Weighted clusters for the spin-1/2 ring-exchange model on the triangle-decorated dice lattice, J = (1, 1, 1), K = 0.3

Spins 1/2 sit on the infinite dice lattice with an extra site joined to both ends of every bond. Its 2D cell has nine sites (A, B1, B2, C1 to C6), and B1(1,0) is B1 shifted by (1,0) cells. Each cell's 18 bonds form three symmetry classes:
class 1, J₁ = 1: A–B1, A–B1(1,0), A–B1(0,1), A–B2, A–B2(−1,0), A–B2(0,−1) (original bonds, making a connected net)
class 2, J₂ = 1: B1–C1, B1–C3(0,−1), B1–C4, B2–C2, B2–C5, B2–C6(0,1) (making three-arm stars)
class 3, J₃ = 1: A–C1(1,0), A–C2, A–C3, A–C4, A–C5(−1,0), A–C6 (making six-arm stars)
H = Σ J Sᵢ·Sⱼ + K Σ R counts each bond once, with K = 0.3 and ħ = 1. Each cell has a term R on the rings A–B1(0,1)–A(0,1)–B2, A–B1(1,0)–A(1,−1)–B2(0,−1) and A–B1(1,0)–A(1,0)–B2. It is the cyclic permutation of the four spins plus its inverse. Bound the ground-state energy per site, e.

Bounds are rounded outwards (lower ones down, upper ones up). Unless stated otherwise, gaps and percentages come from the printed numbers.

Let c₁, c₂, c₃ be the means of ⟨S·S⟩ over each class and r that of ⟨R⟩ over the rings. Then e = (2/3)c₁ + (2/3)c₂ + (2/3)c₃ + 0.1 r. One bond has S·S = −3/4, 1/4 at total spin 0, 1, with levels −0.75, 0.25. R lies between −2 and 2. Term by term, e ≥ −2 × 0.75 − (1/3) × 0.6 = −1.7000.

Any state bounds e from above. These repeat a unit along the given cell vectors, perhaps with commuting or disjoint gates on top, so that interval arithmetic can evaluate them on the infinite lattice.
optimized unit | repeated by | e ≤
27 unentangled spins | (1,1) (1,−2) | −0.2607
one 16-site, two 4-site and three 1-site clusters | (1,1) (1,−2) | −0.3618
one 16-site and two 1-site clusters joined by four 4-site gates | (1,0) (1,−2) | −0.3899

For Anderson's cluster bound, spread one cell's total couplings, 6 for c₁, 6 for c₂, 6 for c₃ and 0.9 for r, over the matching terms in a cluster, to make an operator W. Averaged over its symmetry copies, ⟨W⟩ = 9e in the ground state, so e ≥ λ/9 for its lowest eigenvalue λ. The weights can be tuned, and other terms added with weights that cancel over equivalent places, since neither changes that average. These are five of 38 clusters tried with tuned weights, each the best trade-off of bound and simplicity in its size range, except IV, picked as a weaker contrast:
I, a triangle with four of its 14 neighbours and one further site: A, B1, C4, B2(−1,0), B2(0,−1), A(−1,0), A(0,−1), B2(−1,−1)
II, a class-1 bond with eight of its 15 neighbours: A, B1, C6, C5(−1,0), B2(−1,0), B2(0,−1), A(−1,0), A(0,−1), C1, C3(0,−1)
III, C1 with its two neighbours and ten further sites: C1, A(−1,0), B1, C5(−2,0), B2(−2,0), C2(−1,0), C6(−1,0), B2(−1,0), B2(−1,−1), A, A(0,−1), C4, C3(0,−1)
IV, a class-1 hexagon with seven of its 34 neighbours: A, B1, A(−1,0), B1(−1,1), A(−1,1), B1(0,1), B2(−1,0), C3(0,−1), C4(0,1), C1(−1,1), A(0,1), A(0,−1), A(−2,1)
V, C1 with its two neighbours and eleven further sites: C1, A(−1,0), B1, C5(−2,0), B2(−2,0), C2(−1,0), C6(−1,0), B2(−1,0), B2(−1,−1), A, A(0,−1), C4, C3(0,−1), B2(0,−1)

The table has certified lower bounds on e, with the number of free weights in brackets. The gap is from a row's best bound to the best trial state's energy, relative to 0.4149, that state's depth below the infinite-temperature energy 0.025.
cluster | sites | bonds by class | equal weights | tuned weights | added pair terms | added four-site terms | gap | seconds
I | 8 | 9+1+1 | −0.9092 | −0.6307 (5) | −0.6239 (9) | −0.6155 (44) | 54% | 0.3
II | 10 | 7+4+4 | −0.6579 | −0.5829 (5) | −0.5793 (9) | −0.5643 (45) | 42% | 0.8
III | 13 | 8+6+6 | −0.6298 | −0.5229 (10) | −0.5181 (22) | not run | 31% | 3
IV | 13 | 12+3+3 | −0.8409 | −0.6634 (2) | −0.6532 (4) | −0.6392 (14) | 60% | 3
V | 14 | 10+6+6 | −0.6466 | −0.5116 (12) | −0.5087 (29) | not run | 29% | 7
On V, tuned weights close 53% of the gap from −0.6466 and added pair terms 1.1%. The 10 sites of II beat the 13 of IV by 0.0749.

Number the sites of V from 1 to 14. Each row's terms share its weight evenly.
for | terms | equal weight | mean in a ground state of that W | tuned weight
c₁ | 2–3 | 0.6 | 0.002 | 1.91
c₁ | 2–5 | 0.6 | 0.109 | 1.24
c₁ | 2–8, 2–9 | 1.2 | −0.013 | 1.69
c₁ | 3–10, 3–11 | 1.2 | 0.014 | 1.67
c₁ | 8–10, 9–11 | 1.2 | −0.250 | −0.3
c₁ | 10–14, 11–14 | 1.2 | −0.382 | −0.21
c₂ | 1–3 | 1 | −0.078 | 1.78
c₂ | 3–12, 3–13 | 2 | −0.391 | 2.65
c₂ | 4–5 | 1 | −0.726 | 0.61
c₂ | 6–8, 7–9 | 2 | −0.622 | 0.96
c₃ | 1–2 | 1 | −0.639 | 1.5
c₃ | 2–4 | 1 | −0.132 | 1.37
c₃ | 2–6, 2–7 | 2 | −0.063 | 2.14
c₃ | 10–12, 11–13 | 2 | −0.329 | 0.99
r | 2–3–10–8, 2–3–11–9 | 0.6 | −0.517 | 0.66
r | 11–3–10–14 | 0.3 | −1.446 | 0.24
Equal weights let c₂ be −0.726 on 4–5 but −0.078 on the equivalent 1–3. Tuning gives these two terms the weights 0.61 and 1.8, and both means become −0.272 in a mixture of the tuned W's lowest states. For total Sᶻ = 0, 1, 2, 3, 4, W's lowest levels are −4.6039, −4.6039, −4.6039, −4.6037, −4.4156, and no other sector goes below the least of them. With these rounded weights, interval Cholesky factorization proves W ≥ −4.6039, so e ≥ −0.5116.

That optimum still tells apart operators that the lattice makes equivalent. Added terms equalize the sets (a), (b) and (c) in turn, each the best of up to four tried, using seven of the 17 further free weights.
set | added terms | mean just before its turn | weight
(a) | S·S on 1–10, 1–11 | 0.027 | 0.01
(a) | S·S on 2–12, 2–13 | 0.021 | −0.1
(a) | S·S on 6–10, 7–11 | 0.065 | 0.18
(a) | S·S on 10–13, 11–12 | −0.001 | −0.09
(b) | S·S on 4–8, 4–9 | 0.010 | −0.1
(b) | S·S on 5–6, 5–7 | 0.079 | 0.18
(b) | S·S on 6–9, 7–8 | 0.005 | −0.08
(c) | S·S on 5–8, 5–9 | 0.038 | 0.09
(c) | S·S on 8–9 | −0.057 | −0.06
(c) | S·S on 8–14, 9–14 | −0.058 | −0.03
The 16 earlier weights are now 1.78, 1.28, 1.61, 1.71, −0.29, −0.09, 1.8, 2.69, 0.56, 0.95, 1.53, 1.33, 2.17, 0.97, 0.68, 0.22. With this rounding, W ≥ −4.5893, so e ≥ −0.5100, a gain of 0.0016. With unrounded weights, the three steps bring 32%, 33% and 35% of the gain. The table's −0.5087 comes from a separate certificate, with all 29 free weights tuned to seven decimals.

The best lower bound is the table's entry for V with added pair terms, whose certificate isn't printed. So −0.5087 ≤ e ≤ −0.3899, which is 0.1292 to 0.2480 below the unentangled state's −0.2607.
uncertified mean | optimum of cluster V | best trial state | difference × coefficient in e
c₁ | −0.1310 | −0.0582 | 0.0485
c₂ | −0.2747 | −0.3173 | −0.0284
c₃ | −0.2055 | −0.1781 | 0.0183
r | −1.0121 | −0.2088 | 0.0803
The last column adds up to 0.1187, which differs from cluster V's gap of 0.1188 owing to rounding.

Retuning cluster III, without added terms, at other values of K gives these bounds, beside its uncertified means:
K | e ≥ | c₁ | c₂ | c₃ | r
−0.3 | −0.5460 | 0.12 | −0.38 | −0.33 | 1.49
−0.1 | −0.4608 | 0.05 | −0.37 | −0.31 | 0.99
0.1 | −0.4532 | −0.10 | −0.31 | −0.23 | −0.85
0.5 | −0.6084 | −0.15 | −0.24 | −0.18 | −1.37
0.7 | −0.7048 | −0.16 | −0.21 | −0.16 | −1.51
1.1 | −0.9192 | −0.16 | −0.17 | −0.12 | −1.69
Used as a trial state at another K, the original ground state has energy e + ((1/3)r)(K − 0.3), which can't be below that row's bound. Since e ≤ −0.3899, K = 1.1 gives r ≥ (−0.9192 + 0.3899)/(4/15) ≥ −1.985 and K = −0.1 gives r ≤ (−0.4608 + 0.3899)/(−2/15) ≤ 0.532.